Band minimum with Rashba spin–orbit coupling, in an oblique lattice with plane group p1

A spin-½ particle in the infinite plane has H = p² + 0.8 p₁σy − 0.8 p₂σx + V, where p₁ and p₂ are the components of −i∇ along ∇x and across it (on the side of ∇y), and

V = 0.4 C₁ − 0.2 C₂ − 0.2 C₃
C₁ = cos x
C₂ = sin y
C₃ = cos(x − y)

The coordinates are the phases bᵢ·r of the cell's reciprocal basis, so ∇² = ∂x² + 0.5∂x∂y + 2∂y², with energies in units of ħ²b₁²/2m. Reciprocal vectors G = (h, j) have integer entries, and |G|² = h² + 0.5hj + 2j². Bound its least energy E₁ over all Bloch vectors. Γ is the point k = 0.

Bounds are rounded outwards (lower ones down, upper ones up), and squared distances are rounded up. Percentages come from the printed numbers.

Term by term V ≥ −(0.4×1 + 0.2×1 + 0.2×1) = −0.8, and subdividing the cell proves V ≥ v = −0.705. First bound E₀, the least energy of p² + V, whose eigenfunction is positive and so fully symmetric.

function | t = p² | mean square
f₁ = 1 | 0 | 1
f₂ = cos x | 1 | 1/2
f₃ = cos y | 2 | 1/2
f₄ = sin y | 2 | 1/2
f₅ = cos(x − y) | 2.5 | 1/2
f₆ = sin(x − y) | 2.5 | 1/2
f₇ = sin(x + y) | 3.5 | 1/2
f₈ = cos 2x | 4 | 1/2
f₉ = cos(2x − y) | 5 | 1/2

C₁f₁ = f₂
C₂f₁ = f₄
C₃f₁ = f₅
Vf₁ = 0.4 f₂ − 0.2 f₄ − 0.2 f₅
C₁f₂ = (1/2) f₁ + (1/2) f₈
C₂f₂ = −(1/2) f₆ + (1/2) f₇
C₃f₂ = (1/2) f₃ + (1/2) f₉
Vf₂ = 0.2 f₁ − 0.1 f₃ + 0.1 f₆ − 0.1 f₇ + 0.2 f₈ − 0.1 f₉

Orthogonal to f₁ and f₂, p² + V ≥ t + v ≥ 1 − 0.705 = 0.295. So E = −0.1 is a lower bound if the Schur complement of p² + V − E on f₁ and f₂ is nonnegative. Each other function lowers that by at most the product of its couplings over t + v − E, which leaves [[a, b], [b, c]], with
a = 0.1 − 0.02/1.395 − 0.02/1.895 ≥ 0.0751
c = 0.55 − 0.005/1.395 − 0.005/1.895 − 0.005/2.895 − 0.02/3.395 − 0.005/4.395 ≥ 0.535
b = 0.2
As a > 0 and ac ≥ b², E₀ ≥ −0.1. From above, f₁ + u f₂ has energy (0.4 u + 0.5 u²)/(1 + 0.5 u²), and u = −0.37 gives E₀ ≤ −0.074. More functions give −0.0934 ≤ E₀ ≤ −0.0933.

Without V the least energy is min [p² − 0.8 |p|] = −0.16, so E₁ ≥ −0.865. Multiplying the minimizing spinor plane wave by that eigenfunction gives E₁ ≤ E₀ − 0.16 ≤ −0.253. Completing squares, H = (p₁ + 0.4σy)² + (p₂ − 0.4σx)² − 0.32 + V. A gauge field, even a matrix one, can't bring the kinetic energy below that of the spinor's modulus, so this diamagnetic inequality gives E₁ ≥ E₀ − 0.32 ≥ −0.414. Or give a share s of p² to the spin terms and the rest to V, and add the two parts' least energies. These rows include the best of s = 0.1, 0.2, …, 0.9:

s | spin part ≥ | lattice part ≥ | E₁ ≥
0.4 | −0.400 | −0.146 | −0.546
0.6 | −0.267 | −0.198 | −0.465
0.8 | −0.200 | −0.300 | −0.500

The equal energies at ±k (time reversal) leave 1/2 of the zone, a polygon with corners (4/31, −16/31), (−4/31, 16/31), (19/31, −14/31), (12/31, 14/31) and (12/31, −17/31). Keep 78 spinor waves, and use H ≥ p² − 0.8 |p| − 0.705 on the rest, with |p| ≥ |G| − max |k|, in a Schur complement at energy 0.7, to get a lower matrix. Cut the domain into cells, and let μ be the lower matrix's least eigenvalue at k, which is at most the lowest band there. For any point c, μ − |k − c|² is concave in k, so its least value at the corners bounds the whole cell. With rounded entries, eight triangles give E₁ ≥ −0.366:

corners | μ there | c | squared distance to c | least difference
(0, 0), (−4/31, 16/31), (12/31, 14/31) | −0.169, −0.204, −0.215 | (0.14, 0.28) | 0.196, 0.153, 0.142 | −0.365
(4/31, −16/31), (0, 0), (8/31, −1/31) | −0.204, −0.169, −0.248 | (0.2, −0.25) | 0.157, 0.140, 0.105 | −0.361
(4/31, −16/31), (19/31, −14/31), (6/31, −17/62) | −0.204, −0.215, −0.292 | (0.31, −0.34) | 0.111, 0.100, 0.019 | −0.315
(4/31, −16/31), (19/31, −14/31), (12/31, −17/31) | −0.204, −0.215, −0.215 | (0.38, −0.48) | 0.071, 0.060, 0.010 | −0.275
(6/31, −17/62), (19/31, −14/31), (8/31, −1/31) | −0.292, −0.215, −0.248 | (0.38, −0.24) | 0.041, 0.120, 0.089 | −0.337
(8/31, −1/31), (0, 0), (12/31, 14/31) | −0.248, −0.169, −0.215 | (0.29, 0.2) | 0.113, 0.194, 0.149 | −0.364
(8/31, −1/31), (1/2, 0), (12/31, 14/31) | −0.248, −0.252, −0.215 | (0.32, 0.19) | 0.110, 0.088, 0.151 | −0.366
(8/31, −1/31), (19/31, −14/31), (1/2, 0) | −0.248, −0.215, −0.252 | (0.48, −0.2) | 0.087, 0.128, 0.083 | −0.343

Ritz's value at (7/16, 13/64), found by the bisection below, gives E₁ ≤ −0.302541. The slack is the distance to the best upper bound, as a share of E₀ − E₁ ≈ 0.209. Now bisect the worst cell repeatedly, each half keeping its parent's bound if that is better. Here the corner values and distances aren't rounded.

method | E₁ ≥ | slack | time
diamagnetic | −0.414 | 53% | –
sharing, s = 0.6 | −0.465 | 78% | –
three triangles | −0.740 | 209% | 20 ms
eight triangles | −0.362 | 28% | 76 ms
30 triangles | −0.3121 | 4.6% | 0.3 s
120 triangles | −0.302604 | 0.030% | 1.4 s

So −0.302604 ≤ E₁ ≤ −0.302541. At Γ the band is at least −0.169, so the minimum isn't there. The spin terms gain between 1.30 and 1.31 times what they do without V. At other couplings:

spin–orbit terms times | E₀ − E₁ | without V | a near-best k
0.5 | [0.049, 0.050] | 0.040 | (−0.04, 0.14)
1 | [0.209, 0.210] | 0.160 | (0.44, 0.20)
1.5 | [0.465, 0.466] | 0.360 | (0.42, 0.33)